XY network of six spins with a staggered mode

With Pauli matrices X, Y, Z, and no cut-off on the quanta, whose energy is the unit,
H = h + a†a + gV(a + a†), g = 0.4,
h = X₁X₂ + Y₁Y₂ + X₂X₃ + Y₂Y₃ + X₂X₄ + Y₂Y₄ + X₂X₅ + Y₂Y₅ + X₂X₆ + Y₂Y₆ + X₃X₄ + Y₃Y₄ + X₃X₅ + Y₃Y₅ + X₃X₆ + Y₃Y₆ + X₄X₅ + Y₄Y₅ + X₄X₆ + Y₄Y₆ + X₅X₆ + Y₅Y₆,
V = Z₁ − Z₂ + Z₃ + Z₄ + Z₅ + Z₆.
Enclose the lowest energy E.

Bounds, which may include a small safety margin, are rounded outwards (lower ones down, upper ones up). Gaps come from the printed numbers.

h has the lowest level −6.000. With |A|² = A†A, dropping |a + gV|² leaves h − 0.16V² ≥ −7.574, where
V² = 6 − 2(Z₁Z₂ − Z₁Z₃ − Z₁Z₄ − Z₁Z₅ − Z₁Z₆ + Z₂Z₃ + Z₂Z₄ + Z₂Z₅ + Z₂Z₆ − Z₃Z₄ − Z₃Z₅ − Z₃Z₆ − Z₄Z₅ − Z₄Z₆ − Z₅Z₆).
The bound ignores the commutators
C = [h, V] = 4i(X₁Y₂ − Y₁X₂ − X₂Y₃ + Y₂X₃ − X₂Y₄ + Y₂X₄ − X₂Y₅ + Y₂X₅ − X₂Y₆ + Y₂X₆),
D = [V, C] = −16(X₁X₂ + Y₁Y₂ + X₂X₃ + Y₂Y₃ + X₂X₄ + Y₂Y₄ + X₂X₅ + Y₂Y₅ + X₂X₆ + Y₂Y₆),
C†C = 160 − 32(Z₁Z₂ − X₁X₃ − Y₁Y₃ − X₁X₄ − Y₁Y₄ − X₁X₅ − Y₁Y₅ − X₁X₆ − Y₁Y₆ + Z₂Z₃ + Z₂Z₄ + Z₂Z₅ + Z₂Z₆ − X₃X₄ − Y₃Y₄ − X₃X₅ − Y₃Y₅ − X₃X₆ − Y₃Y₆ − X₄X₅ − Y₄Y₅ − X₄X₆ − Y₄Y₆ − X₅X₆ − Y₅Y₆).

Eigenstates have ⟨[H, Va]⟩ = ⟨(C − V)a − gV²⟩ = 0. Adding cg times this and its adjoint turns the square into |a + g(1 − c)V − gcC|², and leaves h − g²[(1 + c²)V² − c(1 − c)D + c²C†C]. Its lowest level, a lower bound on E for any c, is at least −7.444 at c = 0.02, −7.400 at 0.03, −7.351 at 0.05, −7.470 at 0.1 and −7.928 at 0.15 (near the best of eleven values tried, 10 ms in all). For c = 0.05 the operator is
h − 0.1604V² + 0.0076D − 0.0004C†C = −1.0264 + 0.8784(X₁X₂ + Y₁Y₂ + X₂X₃ + Y₂Y₃ + X₂X₄ + Y₂Y₄ + X₂X₅ + Y₂Y₅ + X₂X₆ + Y₂Y₆) + 0.3336(Z₁Z₂ + Z₂Z₃ + Z₂Z₄ + Z₂Z₅ + Z₂Z₆) − 0.0128(X₁X₃ + Y₁Y₃ + X₁X₄ + Y₁Y₄ + X₁X₅ + Y₁Y₅ + X₁X₆ + Y₁Y₆) − 0.3208(Z₁Z₃ + Z₁Z₄ + Z₁Z₅ + Z₁Z₆ + Z₃Z₄ + Z₃Z₅ + Z₃Z₆ + Z₄Z₅ + Z₄Z₆ + Z₅Z₆) + 0.9872(X₃X₄ + Y₃Y₄ + X₃X₅ + Y₃Y₅ + X₃X₆ + Y₃Y₆ + X₄X₅ + Y₄Y₅ + X₄X₆ + Y₄Y₆ + X₅X₆ + Y₅Y₆).

The adiabatic bound works with the coordinate q = (a + a†)/2 instead. The zero-point energy of an oscillator of frequency κ gives a†a ≥ (1 − κ²)q² − (1 − κ)/2, and what is left can be minimized at each q. The lowest level of h + 0.8qV is concave in q, so it lies above its chords, and its slope is at most 4.8 in size. At q = 0, ±0.4, …, ±2.8 it is at least −6.001, −6.1, −6.631, −7.79, −9.494, −11.238, −13.011, −14.808. With κ = 0.05 the worst piece is −2.373 − 4.4325q + 0.9975q² − 0.475, at q ≈ 2.222, so E ≥ −7.773. A finer and wider grid gives −7.769 at κ = 0.05, and a coherent state at q = 2.2 gives E ≤ −7.280.

Ritz gives −6.124 with 1 quantum, −6.140 with 2, −6.396 with 4, −7.153 with 8 and −7.30053 with 16. From below, E ≥ x if every 64×64 pivot Fₙ = h + n − x − (n + 1)g²VFₙ₊₁⁻¹V is positive, where a completed square shows Fₙ ≥ n/2 for large n. With that and Ritz at 35 quanta, E is in [−7.3007287, −7.3007286] (0.1 s). Relative to the shift from h's level (≈ 1.30) the gaps are 21% (square), 3.9% (commutator) and 36% (adiabatic).

uncertified means | h | V² | D | C†C
lowest level at c = 0 | −2.59 | 31.15 | 49.24 | 316.11
at c = 0.05 | −2.46 | 31.86 | 45.95 | 316.51
Ritz state, with ⟨a†a⟩ ≈ 4.9 | −2.37 | 32.24 | 44.36 | 317.66

As g varies, with the lower bounds on the left:
g | square | commutator (c) | adiabatic (κ) | E | coherent state
0.1 | −6.040 | −6.015 (0.15) | −6.026 (0.95) | [−6.009, −6.008] | −5.999
0.2 | −6.160 | −6.059 (0.15) | −6.101 (0.8) | [−6.033, −6.032] | −5.999
0.3 | −6.360 | −6.131 (0.15) | −6.276 (0.45) | [−6.077, −6.076] | −5.999
0.4 | −7.574 | −7.351 (0.05) | −7.769 (0.05) | [−7.301, −7.300] | −7.280
0.6 | −14.132 | −13.904 (0.03) | −14.352 (0) | [−13.861, −13.860] | −13.851
0.8 | −23.816 | −23.632 (0.02) | −24.100 (0) | [−23.604, −23.603] | −23.599